Onsager's lower bound for Th⁵²⁺

Th⁵²⁺ (strontium-like thorium) has 38 electrons and a fixed nucleus, with H = Σᵢ(−½∇ᵢ² − 90/rᵢ) + W (continuum, nonrelativistic, atomic units), where W sums 1/rᵢⱼ over 703 pairs. Bound its lowest energy E by replacing W with a one-electron potential.

Bounds are rounded outwards (lower ones down, upper ones up). Gaps and percentages come from the printed numbers.

The Hartree–Fock determinant [Kr] 4d² ³F gives E ≤ −22364. Its repulsion, 4080, is a spherical Hartree energy of 4388 less X = 308 for exchange and self-interaction. Dropping W leaves hydrogenic shells with 2, 8, 18 and 10 electrons, so E ≥ −90²(2/2 + 8/8 + 18/18 + 10/32) ≥ −26832.

Smear each electron into a unit cloud ∝ exp(−|x − xᵢ|²/s²). By Newton's theorem two clouds repel by at most 1/rᵢⱼ, and the 38 clouds minus any screening charge σ have positive Coulomb energy, a square that we drop. If σ is a sum of Gaussians with charges q and radii a,

W ≥ Σᵢu(rᵢ) − D,  u(r) = Σq erf(r/√(a² + s²))/r − 1/(√(2π)s),  D = ΣΣqq′/√(π(a² + a′²)).

The electrons are now independent, so E is at least the sum of the 38 lowest levels of −½∇² − 90/r + u, less D. One Gaussian, with q = 32.9, a = 0.11 and s = 0.037, makes u = 32.9 erf(r/√0.013469)/r − 1/(0.037√(2π)) and D = 32.9²/(0.11√(2π)) ≤ 3925.63. Sturm counts bound the levels from below, per electron: 1s² −3743.79, 2s² −738.96, 2p⁶ −729.64, 3s² −261.37, 3p⁶ −252.30, 3d¹⁰ −231.15, 4s² −138.63, 4p⁶ −134.58, 4d² −126.17, so E ≥ −19028.46 − 3925.63 ≥ −22955.

Mean radii run from 0.017 to 0.34, so let each electron take, at each r, the allowed s that makes u largest. Each row refits the parameters (the first four rows start from the later ones), and its gap is measured from −22364.

Gaussians in σ | total charge | allowed widths | E ≥ | gap | gap/X | seconds
1 | 32.9 | 0.037 | −22955 | 591 | 1.92 | 0.5
4 | 38 | 0.033 | −22849 | 485 | 1.57 | 0.5
4 | 38 | 0.021, 0.056 | −22724 | 360 | 1.17 | 0.4
4 | 38.15 | 0.018, 0.04, 0.091 | −22691 | 327 | 1.06 | 0.7
1 | 31.6 | all | −22836 | 472 | 1.53 | 0.3
2 | 36.4 | all | −22673 | 309 | 1.00 | 0.4
3 | 37.7 | all | −22656 | 292 | 0.948 | 1
4 | 37.9 | all | −22654 | 290 | 0.942 | 2

Of the first row's gap, more Gaussians alone remove 18%, free widths alone 20%, and both 51%.

With the single width 0.033, (q, a) = (1, 0.036), (5, 0.047), (17, 0.11), (15, 0.26) gives D ≤ 4083.50 and, per electron, the lower bounds 1s² −3715.28, 2s² −731.58, 2p⁶ −717.94, 3s² −257.95, 3p⁶ −249.29, 3d¹⁰ −230.30, 4s² −129.82, 4p⁶ −125.75, 4d² −117.58, so E ≥ −18765.30 − 4083.50 ≥ −22849.

The last row's (q, a) = (1.7, 0.016), (6.1, 0.046), (16.9, 0.12), (13.2, 0.28) gives D ≤ 4242.52 (the unrounded sum of self-energies near 72.1, 323, 950, 248 and cross terms near 240, 268, 90.3, 905, 320, 826). At a few radii, with one term for each Gaussian and the smeared electron's self-energy last, adding the terms as rounded:

r | best s | u(r) | screened charge 90 − ru
0.01 | 0.011 | 91 + 143 + 158 + 53 − 36 = 409 | 85.9
0.02 | 0.014 | 69 + 135 + 156 + 53 − 28 = 385 | 82.3
0.05 | 0.023 | 33.6 + 101.4 + 147.8 + 52.5 − 17.3 = 318.0 | 74.1
0.1 | 0.037 | 17.0 + 60.0 + 125.0 + 50.6 − 10.8 = 241.8 | 65.8
0.2 | 0.067 | 8.5 + 30.5 + 81.2 + 44.5 − 6.0 = 158.7 | 58.3
0.5 | 0.19 | 3.40 + 12.20 + 33.74 + 25.43 − 2.10 = 72.67 | 53.7
1 | 0.44 | 1.70 + 6.09 + 16.87 + 13.11 − 0.91 = 36.86 | 53.1

Its lowest levels, beside those of the bare nucleus:

subshell | electrons | −90²/2n² | level ≥ | running sum
1s | 2 | −4050 | −3657.38 | −7314.76
2s | 2 | −1013 | −721.04 | −8756.84
2p | 6 | −1013 | −702.36 | −12971.00
3s | 2 | −450 | −253.85 | −13478.70
3p | 6 | −450 | −244.88 | −14947.98
3d | 10 | −450 | −228.09 | −17228.88
4s | 2 | −253 | −123.01 | −17474.90
4p | 6 | −253 | −118.87 | −18188.12
4d | 2 | −253 | −111.41 | −18410.94

So E ≥ −18410.94 − 4242.52 ≥ −22654, and the gap of 290 is 1.3% of the upper bound's size and 7.1% of the repulsion. Deleting each Gaussian in turn, without refitting, costs 64, 349, 1015 and 253.

Evaluating each step in the determinant splits the gap (uncertified):

source | first row | last row
smearing | 276.7 | 127.4
square: clouds about their spherical mean | 208.6 | 159.4
square: that mean minus σ | 96.2 | 0.4
the rest: orbital relaxation, mesh and rounding | 9.5 | 2.8

The hole energy, u minus the potential of σ, stands in for exchange. Per electron:

orbital | ⟨r⟩ | s there | exchange | hole energy | ratio
1s | 0.017 | 0.013 | −31.7 | −48.6 | 1.5
2s | 0.070 | 0.029 | −13.1 | −22.8 | 1.7
2p | 0.059 | 0.026 | −13.0 | −25.4 | 2.0
3s | 0.17 | 0.057 | −6.44 | −11.7 | 1.8
3p | 0.16 | 0.054 | −6.31 | −12.4 | 2.0
3d | 0.14 | 0.048 | −6.09 | −13.2 | 2.2
4s | 0.34 | 0.12 | −3.03 | −6.04 | 2.0
4p | 0.33 | 0.12 | −2.73 | −6.22 | 2.3
4d | 0.32 | 0.11 | −2.79 | −6.41 | 2.3

Summed over the determinant's electrons, hole energies overshoot exchange by 34, 94, 118 and 34 in shells n = 1, 2, 3 and 4. The gap is 2.7 times the 4d orbital's binding energy, 109.